Temple's bound by hand for the lowest Pᵉ level of charges −3, −1, +9 with masses 5, 1, 20

Particles 1, 2 and 3 have charges −3, −1, +9 and masses 5, 1, 20, and move in continuous space. With ħ = 1,
H = p₁²/10 + p₂²/2 + p₃²/40 − 27/r₁ − 9/r₂ + 3/r₁₂,
where r₁ and r₂ are measured from particle 3 and p₃ = −p₁ − p₂.
The Pᵉ sector has L = 1 and even parity. It has no s orbitals, so its continuum starts at E∞ = −364.5, the 2p energy of the pair (1, 3), whose reduced mass is 4. Enclose its lowest level E₁ with a single exponential, relative to the binding energy B = E∞ − E₁.

Bounds are rounded outwards (lower ones down, upper ones up). Gaps and the final percentages come from the printed numbers.

Removing the recoil. Particle 3's kinetic energy and a share of particle 1's attraction form a hydrogenic problem, with no s wave in this sector, so p₃²/40 − 5.4/r₁ ≥ −20 × 5.4²/8. That leaves an atom with a fixed centre:
H ≥ H′ = p₁²/10 + p₂²/2 − 21.6/r₁ − 9/r₂ + 3/r₁₂ − 72.9

The next level. Removing the positive term 3/r₁₂ lowers the first levels to −374.625 (2p2p), −369 (2p3p), −367.0312… (2p4p) and −366.12 (2p5p). On 2p2p, 2p3p and 2p4p, r₁₂ has the matrix D ≈ [0.55786, −0.19604, −0.081940; −0.19604, 1.3899, −0.41760; −0.081940, −0.41760, 2.5561], and by Cauchy–Schwarz 1/r₁₂ is at least the operator that is D⁻¹ on them and 0 elsewhere (Bazley's projection). Adding 3D⁻¹ to their energies gives [−368.8784, 0.9106, 0.3330; 0.9106, −366.5859, 0.4236; 0.3330, 0.4236, −365.7777], with eigenvalues −369.205, −366.585 and −365.452. 2p5p and the higher states stay put, so, rounding down, E₂ ≥ −366.59. With no level in between, (H − E₁)(H + 366.59) ≥ 0, which is Temple's E₁ ≥ ⟨H⟩ − σ²/(−366.59 − ⟨H⟩) for a state with ⟨H⟩ < −366.59 and variance σ².

An uncorrelated function. Take φ = A exp(−54r₁ − 1.4r₂), with wⱼ = xⱼ + iyⱼ, A = w₁z₂ − z₁w₂ and θᵢ the angle at particle i:
Hφ/φ = −365.529 − 6.06/r₂ + 3/r₁₂ − 3.78 cos θ₃.
Here ⟨1/r₂⟩ = 0.7, ⟨1/r₁₂⟩ ≈ 0.6995 and ⟨cos θ₃⟩ = 0, so ⟨H⟩ ≈ −365.5290 − 4.2420 + 2.0985 = −367.6725, which rounds up to −367.672. Also ⟨1/r₁₂²⟩ ≈ 0.6520, ⟨1/r₂²⟩ = 49/75, ⟨1/(r₂r₁₂)⟩ ≈ 0.6521, ⟨cos² θ₃⟩ = 0.2 and ⟨cos θ₃/r₁₂⟩ ≈ 0.006016. The covariances of 1/r₂, 1/r₁₂ and cos θ₃ are
[0.1633, 0.1625, 0; 0.1625, 0.1627, 0.006016; 0, 0.006016, 0.2000].
Weighted by the coefficients in Hφ/φ, the diagonal gives 6.00 + 1.46 + 2.86 and the cross terms −6.04, so σ² ≈ 4.28. Subtracting 4.28/1.082 gives −371.63 ≤ E₁ ≤ −367.672.

A correlated function. Take φ = A exp(−54r₁ − 2.2r₂ − 0.5r₁₂):
Hφ/φ = −367.191 − 4.38/r₂ + 4.2/r₁₂ − 5.4 cos θ₁ − 1.1 cos θ₂ − 5.94 cos θ₃.
Here ⟨1/r₂⟩ ≈ 1.3494, ⟨1/r₁₂⟩ ≈ 1.3473, ⟨cos θ₁⟩ ≈ 0.040640, ⟨cos θ₂⟩ ≈ 0.99753 and ⟨cos θ₃⟩ ≈ 0.0092364, so ⟨H⟩ ≈ −367.1910 − 5.9104 + 5.6587 − 0.2195 − 1.0973 − 0.0549 = −368.8144, which rounds up to −368.814. The covariances of 1/r₂, 1/r₁₂, cos θ₁, cos θ₂ and cos θ₃ are
[0.60591, 0.59619, 0.022081, −0.0030983, −2.8688e-5; 0.59619, 0.60055, −1.2521e-4, −0.0030733, 0.022081; 0.022081, −1.2521e-4, 0.19982, −1.1382e-4, −0.19906; −0.0030983, −0.0030733, −1.1382e-4, 4.5793e-5, −1.1475e-4; −2.8688e-5, 0.022081, −0.19906, −1.1475e-4, 0.20005].
Weighted by the coefficients in Hφ/φ, the diagonal gives 11.624 + 10.594 + 5.827 + 0.00006 + 7.058 and the cross terms −34.762, so σ² ≈ 0.341. Subtracting 0.341/2.224 gives −368.968 ≤ E₁ ≤ −368.814.

For scale, a separate calculation with 111 Hylleraas terms gives −368.8341830 ≤ E₁ ≤ −368.8341766, whose upper end gives B ≈ 4.33. These are several choices of exp(−αr₁ − βr₂ + γr₁₂), some tuned on a coarse grid:
choice | α, β, γ | E₁ ≤ | σ² | E₁ ≥ | gap/B
hydrogenic | 54, 30/7, 0 | −367.753 | 36.3 | −399.0 | 7.2
tuned for ⟨H⟩ at γ = 0 | 54, 2.8, 0 | −368.795 | 10.52 | −373.57 | 1.1
tuned for Temple at γ = 0 | 54, 1.4, 0 | −367.672 | 4.28 | −371.63 | 0.91
tuned for ⟨H⟩ | 54, 2.4, −0.5 | −368.8332 | 0.352 | −368.991 | 0.036
tuned for Temple | 54, 2.2, −0.5 | −368.814 | 0.341 | −368.968 | 0.036
exact cusps | 54, 30/7, 1.25 | −368.4047 | 124.8 | −437.2 | 16

One more term, ψ = (1 + t f) A exp(−54r₁ − 2.2r₂ − 0.5r₁₂), with t chosen for the lower bound:
f | t | E₁ ≤ | σ² | E₁ ≥ | gap/B
r₁₂² | −0.0094 | −368.8175 | 0.325 | −368.964 | 0.034
r₁r₂ cos θ₃ | 0.018 | −368.814 | 0.328 | −368.962 | 0.034
r₁ | 0.013 | −368.8143 | 0.331 | −368.964 | 0.035
r₂² | 0.053 | −368.790 | 0.373 | −368.960 | 0.039
The table leaves out f = r₁₂, (r₁ − r₂)², r₁r₂, r₂ and (r₁₂ − r₂), each of which removes under 3% of the lower bound's error. For f = r₂², in Lehmann's form, E₁ ≥ −366.59 + ‖(H + 366.59)ψ‖²/⟨ψ|H + 366.59|ψ⟩ ≈ −366.59 − (5.2881 + 9.3646t + 9.9442t²)/(2.2243 + 4.2149t + 1.7171t²), which at t = 0.053 is at least −368.960.

Measured from −368.8341766, that function's upper bound is 1.0% of B higher and its lower bound 2.9% lower, against 130% without repulsion. Bazley's small matrix itself gives E₁ ≥ −369.21, which is 8.7% lower.